Stark shift of quinazoline at 1 kV/cm

Treat quinazoline (SMILES c1ccc2ncncc2c1) as a rigid rotor with principal axes a, b and c, ignoring nuclear spin. Its calculated dipole (B3LYP/def2-SVPD) is 2.79 D along the a axis and 1.21 D along the b axis. With no angular momentum about the field, a state is a function of the field's direction n = (x, y, z) in the frame (a, b, c). In GHz, with its rounded rotational constants, a coupling of 0.5034 per D·kV/cm and L = −i n×∇ on the unit sphere,

H = 3.23 L_x² + 1.27 L_y² + 0.911 L_z² − 1.4x − 0.61y.

Bound its lowest eigenvalue E, and how well 1 kV/cm orients the dipole. All claims are about this model, not about experiment.

Bounds, including derived ones and any figure marked "at least", are rounded outwards (lower ones down, upper ones up), and the field term's minimum is rounded down. Gaps and percentages come from the printed bounds.

The field term alone gives E ≥ −1.52713. To use the kinetic energy, take Barta's bound E ≥ min Hψ/ψ with ψ = exp(k·n). The linear part of this local energy is (2.181k_x − 1.4)x + (4.141k_y − 0.61)y, when k_z = 0, and the rest is −3.23(n×k)_x² − 1.27(n×k)_y² − 0.911(n×k)_z². Cancelling the linear part, with k ≈ (0.642, 0.147, 0), proves E ≥ −0.594. The better choice k = (0.5, 0.13, 0) has

Hψ/ψ ≈ −0.3095x − 0.0717y − 0.0154x² + 0.1184xy − 0.2278y² − 0.3721z².

Add 0.373(x² + y² + z² − 1), which is zero, and complete the squares:

0.3576(x + 0.1656y − 0.4327)² + 0.1354(y − 0.07538)² + 0.000913z² − 0.4407.

Done in exact fractions, this gives E ≥ −0.441.

From above, k = (0.58, 0.14, 0) has |⟨n⟩| = coth 2|k| − 1/(2|k|) = 0.364493, with |k| = 0.596657, and energy (0.364493/0.596657)(1.0905·0.58² + 2.0705·0.14² − 1.4·0.58 − 0.61·0.14). Hence E ≤ −0.2993.

For a convergent ladder, keep the spherical harmonics up to J, and within the rest replace the field term by its minimum, about −1.52713. That lowers H and leaves only shell J + 1 coupled; higher shells lie above 0.911(J + 2)(J + 3) − 1.52713. At J = 0 the coupled levels solve E = −1.4²/[3(0.654 − E)] − 0.61²/[3(2.614 − E)], the rest of shell 1 lies at 2.973, and the bound is the least of all these.

J | lower | Ritz (upper) | gap/|E| | time
0 | −0.58 | 0 | 193% | 6 ms
1 | −0.304 | −0.292 | 4.0% | 4 ms
2 | −0.301078 | −0.301016 | 0.021% | 5 ms
3 | −0.30107101 | −0.30107089 | 4.0×10⁻⁵% | 6 ms
4 | −0.30107100 | −0.30107099 | 3.3×10⁻⁶% | 7 ms

So the exponentials miss E by 46% from below and 0.59% from above, and the ladder passes them at J = 1 and J = 2. Second-order perturbation theory, −(1.4²/2.181 + 0.61²/4.141)/3 = −0.3295, is too low by at least 0.028. Harmonic libration about the field, with quanta 1.668 and 2.199, gives half their sum less 1.52713, or 0.4064, too high by at least 0.70. Taken alone, the dipole along a gives [−0.27471, −0.27470] and the dipole along b gives [−0.029805, −0.029804]; their sum is too low by at least 0.0034.

E is concave in the field, and its slope against the relative field is −√(1.4² + 0.61²)⟨cos⟩, for the angle between dipole and field. At 0.99 and 1.01 kV/cm it is at least −0.295539 and −0.306643, against at most −0.30107 midway. So (−0.295539 + 0.30107)/0.01 ≤ √(1.4² + 0.61²)⟨cos⟩ ≤ (−0.30107 + 0.306643)/0.01, and for quinazoline ⟨cos⟩ lies in [0.3621, 0.3650]. The last Ritz state has ⟨n⟩ = (0.359, 0.086, 0), uncertified, for a dipole along (0.917, 0.399, 0). The next eigenvalue of this H, 2.181 above E without a field, lies in [2.315678, 2.315679] by the last row's matrices, which is 2.61674 to 2.61675 above it.

Gaps and ratios use the printed bounds unless stated. Intermediate decimals and uncertified values are each rounded from full precision, but the libration estimate uses the printed ones. The comparisons with E use the table's best bounds, which are tighter than the worked exponentials'.